Stark shift of (fluoromethyl)cyclopropane at 10 kV/cm

Treat (fluoromethyl)cyclopropane (SMILES FCC1CC1), with the dihedral H–C–C–F near 65°, as a rigid rotor with principal axes a, b and c, ignoring nuclear spin and any torsion or inversion (whose tunnelling can average away a component of a real dipole). Its calculated dipole (B3LYP/def2-SVPD) is 1.72 D along the a axis, 1.04 D along the b axis and 0.14 D along the c axis. With no angular momentum about the field, a state is a function of the field's direction n = (x, y, z) in the frame (a, b, c). In GHz, with its rounded rotational constants, a coupling of 0.5034 per D·kV/cm and L = −i n×∇ on the unit sphere,

H = 12.8 L_x² + 3.15 L_y² + 2.83 L_z² − 8.66x − 5.24y − 0.7z.

Bound its lowest eigenvalue E, and how well 10 kV/cm orients the dipole. All claims are about this model, not about experiment.

Bounds, including derived ones and any figure marked "at least", are rounded outwards (lower ones down, upper ones up), and the field term's minimum is rounded down. Gaps and percentages come from the printed bounds.

The field term alone gives E ≥ −10.1461. To use the kinetic energy, take Barta's bound E ≥ min Hψ/ψ with ψ = exp(k·n). The linear part of this local energy is (5.98k_x − 8.66)x + (15.63k_y − 5.24)y + (15.95k_z − 0.7)z, and the rest is −12.8(n×k)_x² − 3.15(n×k)_y² − 2.83(n×k)_z². Cancelling the linear part, with k ≈ (1.45, 0.335, 0.0439), proves E ≥ −8.07. The better choice k = (0.85, 0.26, 0.034) has

Hψ/ψ ≈ −3.577x − 1.1762y − 0.1577z − 0.1949x² + 1.2509xy + 0.1821xz − 2.0595y² + 0.2263yz − 3.1412z².

Add 3.158(x² + y² + z² − 1), which is zero, and complete the squares:

2.963(x + 0.2111y + 0.03072z − 0.6036)² + 0.9665(y + 0.09719z − 0.2179)² + 0.004918(z − 0.6982)² − 4.2858.

Done in exact fractions, this gives E ≥ −4.286.

From above, k = (1.06, 0.3, 0.04) has |⟨n⟩| = coth 2|k| − 1/(2|k|) = 0.571051, with |k| = 1.10236, and energy (0.571051/1.10236)(2.99·1.06² + 7.815·0.3² + 7.975·0.04² − 8.66·1.06 − 5.24·0.3 − 0.7·0.04). Hence E ≤ −3.472.

For a convergent ladder, keep the spherical harmonics up to J, and within the rest replace the field term by its minimum, about −10.1461. That lowers H and leaves only shell J + 1 coupled; higher shells lie above 2.83(J + 2)(J + 3) − 10.1461. At J = 0 the coupled levels solve E = −8.66²/[3(−4.17 − E)] − 5.24²/[3(5.48 − E)] − 0.7²/[3(5.80 − E)], and the bound is the least of all these.

J | lower | Ritz (upper) | gap/|E| | time
0 | −7.8 | 0 | 223% | 4 ms
1 | −3.73 | −3.21 | 15% | 5 ms
2 | −3.5056 | −3.4960 | 0.27% | 5 ms
3 | −3.503359 | −3.503290 | 0.0020% | 7 ms
4 | −3.5033496 | −3.5033493 | 8.6×10⁻⁶% | 7 ms

So the exponentials miss E by 22% from below and 0.89% from above, and the ladder passes them at J = 1 and J = 2. Second-order perturbation theory, −(8.66²/5.98 + 5.24²/15.63 + 0.7²/15.95)/3 = −4.78, is too low by at least 1.2. Harmonic libration about the field, with quanta 7.585 and 10.82, gives half their sum less 10.1461, or −0.944, too high by at least 2.5. Taken alone, the dipole along a gives [−3.0885, −3.0884], the dipole along b gives [−0.57191, −0.57190] and the dipole along c gives [−0.010236, −0.010235]; their sum is too low by at least 0.16.

E is concave in the field, and its slope against the relative field is −√(8.66² + 5.24² + 0.7²)⟨cos⟩, for the angle between dipole and field. At 9.9 and 10.1 kV/cm it is at least −3.44734 and −3.55959, against at most −3.50334 midway. So (−3.44734 + 3.50334)/0.01 ≤ √(8.66² + 5.24² + 0.7²)⟨cos⟩ ≤ (−3.50334 + 3.55959)/0.01, and for (fluoromethyl)cyclopropane ⟨cos⟩ lies in [0.5519, 0.5545]. The last Ritz state has ⟨n⟩ = (0.553, 0.155, 0.02), uncertified, for a dipole along (0.854, 0.516, 0.069). The next eigenvalue of this H, 5.98 above E without a field, lies in [6.810314, 6.810323] by the last row's matrices, which is 10.3136 to 10.3137 above it.

Gaps and ratios use the printed bounds unless stated. Intermediate decimals and uncertified values are each rounded from full precision, but the libration estimate uses the printed ones. The comparisons with E use the table's best bounds, which are tighter than the worked exponentials'.